Three strictly correlated electrons in a nanocrystal of 15 cubes

In continuous space, the density ρ is constant on unit cubes, listed with their lowest corners: A (1,1,0) 0.1, B (2,0,1) 0.05, C (1,1,1) 0.25, D (2,1,1) 0.2, E (0,2,1) 0.2, F (1,2,1) 0.35, G (2,3,1) 0.15, H (2,1,2) 0.2, J (0,2,2) 0.2, K (1,2,2) 0.4, L (2,2,2) 0.3, M (0,3,2) 0.1, P (1,3,2) 0.2, Q (2,3,2) 0.15, R (1,2,3) 0.15. Pairs at distance d repel with w = 1/d. V is the least mean repulsion of any plan, a joint distribution of the 3 positions with density ρ.

Bounds on V are rounded outwards (lower ones down, upper ones up). Gaps come from the printed numbers.

With ∫rρ = (5.05, 7.25, 6.25) and ∫r²ρ = 44.00, the mean d² of a pair is at most (44.00 − 117.13/3) ≈ 4.96, which would need a fixed centre of mass. As w is falling and convex in d², V ≥ 1.347.

A plan on cell centres becomes a continuous one, with the same distances, when all particles slide together across their cells. This one gives V ≤ 1.644:
probability | cells | d² | repulsion, rounded
0.05 | AJL | 6, 6, 4 | 0.408 + 0.408 + 0.500 = 1.316
0.05 | AKQ | 5, 9, 2 | 0.447 + 0.333 + 0.707 = 1.487
0.05 | BFR | 5, 9, 4 | 0.447 + 0.333 + 0.500 = 1.280
0.15 | CGK | 5, 2, 3 | 0.447 + 0.707 + 0.577 = 1.731
0.05 | CKQ | 2, 6, 2 | 0.707 + 0.408 + 0.707 = 1.822
0.05 | CLM | 3, 6, 5 | 0.577 + 0.408 + 0.447 = 1.432
0.1 | DEK | 5, 3, 2 | 0.447 + 0.577 + 0.707 = 1.731
0.05 | DJQ | 6, 5, 5 | 0.408 + 0.447 + 0.447 = 1.302
0.05 | DKM | 3, 9, 2 | 0.577 + 0.333 + 0.707 = 1.617
0.1 | ELR | 5, 5, 2 | 0.447 + 0.447 + 0.707 = 1.601
0.2 | FHP | 3, 2, 5 | 0.577 + 0.707 + 0.447 = 1.731
0.1 | FJL | 2, 2, 4 | 0.707 + 0.707 + 0.500 = 1.914

For a lower bound, take any plan and round each coordinate up or down at random, independently and without bias, to a mesh of spacing h. That adds a variance of h²/6 on average, so if w″ ≤ κ the repulsion rises by at most κh²/6 for each pair and axis, or 3κh²/2 in all. Lowering 1/d to (3c² − d²)/(2c³) for d < c makes κ = 2/c³. Whatever the plan, each cell's weight goes equally to its corners, giving node occupations m. So for any potential u on the nodes, the rounded plan costs at least the mesh bound, Σmu + min(repulsion − Σu), minimized over all their configurations. For h = 1 and c = 2.4, with an optimal u rounded:
y = 1, z = 0, x = 1, 2: m = 0.0125, 0.0125; u = 0.046, 0.071
y = 2, z = 0, x = 1, 2: m = 0.0125, 0.0125; u = 0.135, 0.171
y = 0, z = 1, x = 2, 3: m = 0.00625, 0.00625; u = 0.045, 0
y = 1, z = 1, x = 1, 2, 3: m = 0.04375, 0.075, 0.03125; u = 0.205, 0.244, 0.148
y = 2, z = 1, x = 0, 1, 2, 3: m = 0.025, 0.1125, 0.1125, 0.025; u = 0.173, 0.355, 0.4, 0.264
y = 3, z = 1, x = 0, 1, 2, 3: m = 0.025, 0.06875, 0.0625, 0.01875; u = 0.171, 0.34, 0.378, 0.252
y = 4, z = 1, x = 2, 3: m = 0.01875, 0.01875; u = 0.203, 0.108
y = 0, z = 2, x = 2, 3: m = 0.00625, 0.00625; u = 0.08, 0.025
y = 1, z = 2, x = 1, 2, 3: m = 0.03125, 0.0875, 0.05625; u = 0.301, 0.34, 0.229
y = 2, z = 2, x = 0, 1, 2, 3: m = 0.05, 0.175, 0.2125, 0.0875; u = 0.251, 0.478, 0.527, 0.363
y = 3, z = 2, x = 0, 1, 2, 3: m = 0.0625, 0.18125, 0.19375, 0.075; u = 0.248, 0.454, 0.508, 0.348
y = 4, z = 2, x = 0, 1, 2, 3: m = 0.0125, 0.0375, 0.0625, 0.0375; u = 0.083, 0.264, 0.297, 0.18
y = 1, z = 3, x = 2, 3: m = 0.025, 0.025; u = 0.284, 0.173
y = 2, z = 3, x = 0, 1, 2, 3: m = 0.025, 0.09375, 0.13125, 0.0625; u = 0.194, 0.397, 0.438, 0.308
y = 3, z = 3, x = 0, 1, 2, 3: m = 0.0375, 0.13125, 0.15, 0.05625; u = 0.19, 0.383, 0.422, 0.29
y = 4, z = 3, x = 0, 1, 2, 3: m = 0.0125, 0.0375, 0.04375, 0.01875; u = 0.043, 0.192, 0.241, 0.13
y = 2, z = 4, x = 1, 2: m = 0.01875, 0.01875; u = 0.174, 0.209
y = 3, z = 4, x = 1, 2: m = 0.01875, 0.01875; u = 0.177, 0.201
Rounded down, Σmu is 1.0485 and the minimum is 0.1940, with particles at (2, 2, 1), (0, 2, 3) and (3, 3, 3).

Finer meshes, with upper bounds from sliding plans across cells of side h (the best of which stands for V in gap/V), give
h | nodes | c | mesh bound | 3κh²/2, rounded up | V ≥ | V ≤ | gap/V | time
1 | 54 | 2.4 | 1.242 | 0.218 | 1.024 | 1.644 | 42% | 0.05 s
1/2 | 251 | 2 | 1.378 | 0.094 | 1.284 | 1.493 | 14% | 2 s
None of these lower bounds beats the first one, from the moments.

Averages over the finest plan (uncertified):
one electron in | the others' centre | nearest neighbour
A, around (1.5, 1.5, 0.5) | (1.6, 2.7, 2.4) | 2.2
B, around (2.5, 0.5, 1.5) | (1.5, 2.8, 2.2) | 2.3
C, around (1.5, 1.5, 1.5) | (1.7, 2.9, 2.4) | 1.8
D, around (2.5, 1.5, 1.5) | (1.4, 2.8, 2.4) | 1.9
E, around (0.5, 2.5, 1.5) | (2.1, 2.3, 2.2) | 1.8
F, around (1.5, 2.5, 1.5) | (1.8, 2.4, 2.6) | 1.7
G, around (2.5, 3.5, 1.5) | (1.4, 2.1, 2.3) | 2.0
H, around (2.5, 1.5, 2.5) | (1.2, 2.8, 2.0) | 1.9
J, around (0.5, 2.5, 2.5) | (2.2, 2.4, 2.0) | 1.8
K, around (1.5, 2.5, 2.5) | (1.8, 2.3, 1.7) | 1.7
L, around (2.5, 2.5, 2.5) | (1.2, 2.3, 1.8) | 1.8
M, around (0.5, 3.5, 2.5) | (1.9, 2.1, 1.9) | 2.0
P, around (1.5, 3.5, 2.5) | (1.8, 1.8, 1.8) | 1.7
Q, around (2.5, 3.5, 2.5) | (1.4, 2.1, 2.0) | 1.9
R, around (1.5, 2.5, 3.5) | (1.9, 2.4, 1.7) | 1.9